A lower bound worked in full for LiCN, (4e, 4o)

The model geometry is linear, with these bond lengths in Å: C–N 1.17; Li–C 1.91. H is the Coulomb Hamiltonian of 4 electrons in the 4 natural orbitals of a ¹A₁ CASSCF/cc-pVTZ solution, with 6 inner orbitals (6 a₁) kept full.

Orbitals (C2v labels; main atomic weights):
1 (b₁), 2 (b₂): π(C–N); N 2p 54%, C 2p 45%
3 (b₁), 4 (b₂): π*(C–N); C 2p 53%, N 2p 45%

With E_pq = Σ_σ a†_pσ a_qσ, and leaving out the constant energy of the nuclei and inner orbitals, H = Σ h_pq E_pq + ½ Σ (pq|rs)(E_pq E_rs − δ_qr E_ps). The integrals below, rounded to whole millihartrees (mEh), define this finite model, whose lower bounds say nothing about the continuum. Those not related to them by permutation symmetry are zero.
h₁₁ = −1834, h₂₂ = −1834, h₃₃ = −1462, h₄₄ = −1462, h₁₃ = −152, h₂₄ = −152
(11|11) = 516, (22|22) = 516, (33|33) = 561, (44|44) = 561, (11|22) = 474, (11|33) = 523, (11|44) = 485, (22|33) = 485, (22|44) = 523, (33|44) = 516
(12|12) = 21, (13|13) = 155, (14|14) = 15, (23|23) = 15, (24|24) = 155, (34|34) = 22
(11|13) = 56, (11|24) = 49, (12|14) = 3, (12|23) = 3, (12|34) = 19, (13|22) = 49, (13|24) = 125, (13|33) = 54, (13|44) = 48, (14|23) = 15, (14|34) = 3, (22|24) = 56, (23|34) = 3, (24|33) = 48, (24|44) = 54

Enclose its lowest singlet energy E by a trial state and a certificate short enough to check.

Energy bounds are rounded outwards (lower ones down, upper ones up), and floors on eigenvalues and the certificate's constant are rounded down. Gaps come from the printed energies.

The determinant Φ with occupations |2200⟩ has E₀ = 2h₁₁ + 2h₂₂ + (11|11) + (22|22) + 4(11|22) − 2(12|12) = −4450. These orthogonal functions have its spin:
E₃₁E₄₂Φ, with squared norm 4 and coupling to Φ 4(13|24) − 2(14|23) = 470
E₃₁²Φ/2, with coupling to Φ (13|13) = 155, lies −2h₁₁ + 2h₃₃ − (11|11) + (33|33) − 4(11|22) + 4(22|33) + 2(12|12) − 2(23|23) = 845 above it
E₄₂²Φ/2, with coupling to Φ (24|24) = 155
E₃₁²E₄₂²Φ/4, with coupling to Φ 0
On Φ and these, H − E₀ has the lower triangle [0; 470, 4550; 155, 462, 845; 155, 462, 0, 845; 0, 470, 155, 155, 1744]. The coefficients 1, −0.07, −0.14, −0.14, 0.04 give E ≤ −4450 − 82.3842/1.0604 ≤ −4527.69. Full CI, which is numerically exact, gives E ≤ −4530.002, so the correlation energy E₀ − E is 80.002 mEh.

On 4 electrons, H is a sum over pairs of K = (h + h′)/3 + v, where h and h′ act on the pair's two electrons and v is their repulsion. A singlet has on average 3 singlet and 3 triplet pairs. Each costs at least K's lowest eigenvalue for its spin (the D condition). The normalized pair 11 has 2×(−1834)/3 + 516 = −706.7, and 12 has (−1834 − 1834)/3 + 474 ± 21. Here are K's blocks, as rounded lower triangles, each with a floor on its eigenvalues that was proved by exact elimination.
Singlet 11, 13, 22, 24, 33, 44: [−706.7; 7.5, −420.7; 21.0, 4.2, −706.7; 4.2, 34.0, 7.5, −420.7; 155.0, 4.7, 15.0, 4.2, −413.7; 15.0, 4.2, 155.0, 4.7, 22.0, −413.7] ≥ −784.1
Singlet 12, 14, 23, 34: [−727.7; 1.3, −598.7; 1.3, 144.0, −598.7; 140.0, 0.3, 0.3, −436.7] ≥ −784.2
Triplet 12, 14, 23, 34: [−769.7; −4.7, −628.7; 4.7, −106.0, −628.7; 110.0, −5.7, 5.7, −480.7] ≥ −806.9
Triplet 13, 24: [−730.7; 4.0, −730.7] ≥ −734.7
So E ≥ −3×784.2 − 3×806.9 = −4773.3, a gap of 304% of the correlation energy.

Holes give the Q condition. The full shell has the Fock elements F₁₁ = −1834 + 516 + 2×474 − 21 + 2×523 − 155 + 2×485 − 15 = 1455, F₂₂ = −1834 + 516 + 2×474 − 21 + 2×485 − 15 + 2×523 − 155 = 1455, F₃₃ = −1462 + 561 + 2×523 − 155 + 2×485 − 15 + 2×516 − 22 = 1955, F₄₄ = −1462 + 561 + 2×485 − 15 + 2×523 − 155 + 2×516 − 22 = 1955, F₁₃ = 146 and F₂₄ = 146, and the energy tr(h + F) = 228. Its 4 holes have −F for h and the same repulsion, and form 3 singlet and 3 triplet pairs.
Singlet 11, 13, 22, 24, 33, 44: [−454.0; 10.4, −458.7; 21.0, 4.2, −454.0; 4.2, 34.0, 10.4, −458.7; 155.0, 7.5, 15.0, 4.2, −742.3; 15.0, 4.2, 155.0, 7.5, 22.0, −742.3] ≥ −821.0
Singlet 12, 14, 23, 34: [−475.0; 3.3, −636.7; 3.3, 144.0, −636.7; 140.0, 2.3, 2.3, −765.3] ≥ −821.9
Triplet 12, 14, 23, 34: [−517.0; −2.7, −666.7; 2.7, −106.0, −666.7; 110.0, −3.7, 3.7, −809.3] ≥ −846.2
Triplet 13, 24: [−768.7; 4.0, −768.7] ≥ −772.7
So E ≥ 228 − 3×821.9 − 3×846.2 = −4776.3, a gap of 308%.

Subtracting squares first does better. Let γ_pq = ⟨E_pq⟩ and Γ_pq,rs = Σ_στ ⟨a†_pσ a†_qτ a_sτ a_rσ⟩ = Γ_qp,sr = Γ_rs,pq in a real state, so that ⟨H⟩ = Σ h_pq γ_pq + ½ Σ (pr|qs) Γ_pq,rs. ‖B‖² is ⟨B†B⟩ summed over any spin components, P†_pq = a†_p↑a†_q↓ + a†_q↑a†_p↓ (one term if p = q), and σ_pq = a†_p σ a_q with Pauli's matrices.
s₁ = ‖E₂₄ + 0.99E₁₃ + 0.31E₃₁ + 0.31E₄₂‖² = 0.0961γ₁₁ + 0.0961γ₂₂ + 0.9801γ₃₃ + γ₄₄ + 1.0762Γ₁₃,₃₁ + 1.0961Γ₂₄,₄₂ + 0.6138Γ₁₁,₃₃ + 1.2338Γ₁₂,₃₄ + 2.1722Γ₁₄,₃₂ + 0.62Γ₂₂,₄₄
s₂ = ‖E₂₃ + 0.22E₂₁‖² = 0.0484γ₁₁ + γ₃₃ + 0.44γ₁₃ + 0.0484Γ₁₂,₂₁ + Γ₂₃,₃₂ + 0.44Γ₁₂,₂₃
s₃ = ‖P†₁₁ + 0.23P†₂₂ + 0.16P†₃₃ + 0.08P†₄₄‖² = 1.0849 − γ₁₁ − 0.0529γ₂₂ − 0.0256γ₃₃ − 0.0064γ₄₄ + 0.5Γ₁₁,₁₁ + 0.02645Γ₂₂,₂₂ + 0.0128Γ₃₃,₃₃ + 0.0032Γ₄₄,₄₄ + 0.23Γ₁₁,₂₂ + 0.16Γ₁₁,₃₃ + 0.08Γ₁₁,₄₄ + 0.0368Γ₂₂,₃₃ + 0.0184Γ₂₂,₄₄ + 0.0128Γ₃₃,₄₄
s₄ = ‖E₃₄ + 0.97E₁₂ + 0.31E₁₄‖² = 0.9409γ₂₂ + 1.0961γ₄₄ + 0.6014γ₂₄ + 0.9409Γ₁₂,₂₁ + 0.0961Γ₁₄,₄₁ + Γ₃₄,₄₃ + 0.6014Γ₁₂,₄₁ + 1.94Γ₁₄,₂₃ + 0.62Γ₁₄,₄₃
s₅ = ‖P†₂₂ − 0.24P†₁₁ + 0.14P†₄₄ + 0.01P†₃₃‖² = 1.0773 − 0.0576γ₁₁ − γ₂₂ − 0.0001γ₃₃ − 0.0196γ₄₄ + 0.0288Γ₁₁,₁₁ + 0.5Γ₂₂,₂₂ + 0.00005Γ₃₃,₃₃ + 0.0098Γ₄₄,₄₄ − 0.24Γ₁₁,₂₂ − 0.0024Γ₁₁,₃₃ − 0.0336Γ₁₁,₄₄ + 0.01Γ₂₂,₃₃ + 0.14Γ₂₂,₄₄ + 0.0014Γ₃₃,₄₄
s₆ = ‖σ₂₄ + 0.51σ₁₃ − 0.17σ₄₂ − 0.11σ₃₁‖² = 0.0363γ₁₁ + 0.0867γ₂₂ + 0.7803γ₃₃ + 3γ₄₄ − 0.5444Γ₁₃,₁₃ − 0.2722Γ₁₃,₃₁ − 2.0578Γ₂₄,₂₄ − 1.0289Γ₂₄,₄₂ + 0.3366Γ₁₁,₃₃ + 0.3934Γ₁₂,₃₄ + 0.7868Γ₁₂,₄₃ − 2.1148Γ₁₄,₂₃ − 1.0574Γ₁₄,₃₂ + 1.02Γ₂₂,₄₄
s₇ = ‖E₁₃ − 0.99E₂₄ + 0.03E₄₂ − 0.03E₃₁‖² = 0.0009γ₁₁ + 0.0009γ₂₂ + γ₃₃ + 0.9801γ₄₄ + 1.0009Γ₁₃,₃₁ + 0.981Γ₂₄,₄₂ − 0.06Γ₁₁,₃₃ + 0.1194Γ₁₂,₃₄ − 1.9818Γ₁₄,₃₂ − 0.0594Γ₂₂,₄₄
s₈ = ‖E₁₄ − 0.25E₁₂ − 0.06E₃₄‖² = 0.0625γ₂₂ + 1.0036γ₄₄ − 0.5γ₂₄ + 0.0625Γ₁₂,₂₁ + Γ₁₄,₄₁ + 0.0036Γ₃₄,₄₃ − 0.5Γ₁₂,₄₁ + 0.03Γ₁₄,₂₃ − 0.12Γ₁₄,₄₃

In ⟨H⟩ − 178s₁ − 28s₂ − 100s₃ − 41.8s₄ − 19s₅ − 33s₆ − 62s₇ − 20.7s₈, these coefficients change:
constant: −1.0849×100 − 1.0773×19 ≥ −128.96
γ₁₁: −1834 − 0.0961×178 − 0.0484×28 + 100 + 0.0576×19 − 0.0363×33 − 0.0009×62 ≈ −1752.62
γ₂₂: −1834 − 0.0961×178 + 0.0529×100 − 0.9409×41.8 + 19 − 0.0867×33 − 0.0009×62 − 0.0625×20.7 ≈ −1870.36
γ₃₃: −1462 − 0.9801×178 − 28 + 0.0256×100 + 0.0001×19 − 0.7803×33 − 62 ≈ −1749.65
γ₄₄: −1462 − 178 + 0.0064×100 − 1.0961×41.8 + 0.0196×19 − 3×33 − 0.9801×62 − 1.0036×20.7 ≈ −1865.35
γ₁₃: −304 − 0.44×28 = −316.32
γ₂₄: −304 − 0.6014×41.8 + 0.5×20.7 ≈ −318.79
Γ₁₁,₁₁: 258 − 0.5×100 − 0.0288×19 ≈ 207.45
Γ₁₂,₂₁: 21 − 0.0484×28 − 0.9409×41.8 − 0.0625×20.7 ≈ −20.98
Γ₁₃,₁₃: 523 + 0.5444×33 ≈ 540.97
Γ₁₃,₃₁: 155 − 1.0762×178 + 0.2722×33 − 1.0009×62 ≈ −89.64
Γ₁₄,₄₁: 15 − 0.0961×41.8 − 20.7 ≈ −9.72
Γ₂₂,₂₂: 258 − 0.02645×100 − 0.5×19 ≈ 245.86
Γ₂₃,₃₂: 15 − 28 = −13
Γ₂₄,₂₄: 523 + 2.0578×33 ≈ 590.91
Γ₂₄,₄₂: 155 − 1.0961×178 + 1.0289×33 − 0.981×62 ≈ −66.97
Γ₃₃,₃₃: 280.5 − 0.0128×100 − 0.00005×19 ≈ 279.22
Γ₃₄,₄₃: 22 − 41.8 − 0.0036×20.7 ≈ −19.87
Γ₄₄,₄₄: 280.5 − 0.0032×100 − 0.0098×19 ≈ 279.99
Γ₁₁,₂₂: 21 − 0.23×100 + 0.24×19 = 2.56
Γ₁₁,₃₃: 155 − 0.6138×178 − 0.16×100 + 0.0024×19 − 0.3366×33 + 0.06×62 ≈ 22.4
Γ₁₁,₄₄: 15 − 0.08×100 + 0.0336×19 ≈ 7.64
Γ₁₂,₂₃: 6 − 0.44×28 = −6.32
Γ₁₂,₃₄: 250 − 1.2338×178 − 0.3934×33 − 0.1194×62 ≈ 10
Γ₁₂,₄₁: 6 − 0.6014×41.8 + 0.5×20.7 ≈ −8.79
Γ₁₂,₄₃: 30 − 0.7868×33 ≈ 4.04
Γ₁₄,₂₃: 38 − 1.94×41.8 + 2.1148×33 − 0.03×20.7 ≈ 26.08
Γ₁₄,₃₂: 250 − 2.1722×178 + 1.0574×33 + 1.9818×62 ≈ 21.11
Γ₁₄,₄₃: 6 − 0.62×41.8 + 0.12×20.7 ≈ −17.43
Γ₂₂,₃₃: 15 − 0.0368×100 − 0.01×19 = 11.13
Γ₂₂,₄₄: 155 − 0.62×178 − 0.0184×100 − 0.14×19 − 1.02×33 + 0.0594×62 ≈ 10.16
Γ₃₃,₄₄: 22 − 0.0128×100 − 0.0014×19 ≈ 20.69
Sharing each, unrounded, among its equal moments gives new integrals, and a new K.
Singlet 11, 13, 22, 24, 33, 44: [−753.51; 4.64, −716.09; 2.56, 4.24, −755.19; 4.24, 34.00, 4.06, −721.30; 22.40, 1.81, 11.13, 4.24, −607.99; 7.64, 4.24, 10.16, 1.23, 20.69, −683.58] ≥ −757.58
Singlet 12, 14, 23, 34: [−754.64; −8.53, −730.71; −6.88, 23.59, −734.67; 7.02, −13.44, −2.13, −708.87] ≥ −757.61
Triplet 12, 14, 23, 34: [−712.68; 0.26, −711.27; 0.56, 2.48, −708.67; 2.98, 4.00, 8.13, −669.12] ≥ −712.89
Triplet 13, 24: [−536.82; 4.00, −587.35] ≥ −587.67
So E ≥ −128.96 − 3×757.61 − 3×712.89 = −4540.46, a gap of 13%, and with the short trial state −4540.46 ≤ E ≤ −4527.69.

What each square buys, with the weights optimized afresh each time:
square | E ≥ with those up to it | E ≥ with all but it
s₁ | −4584.6 | −4754
s₂ | −4583.1 | −4549.0
s₃ | −4575.8 | −4580.2
s₄ | −4553.9 | −4575.2
s₅ | −4548.6 | −4549.8
s₆ | −4547.2 | −4548.1
s₇ | −4544.1 | −4547.0
s₈ | −4540.2 | −4544.1

A semidefinite program over all squares of aa, a†a† and a†a (DQG) certifies −4532.63 (a gap of 3.3%, in 0.02 s). Adding T1 and T2′, the sums of two squares of cubic operators whose three-electron terms cancel, gives −4530.784 (a gap of 0.98%, in 0.04 s).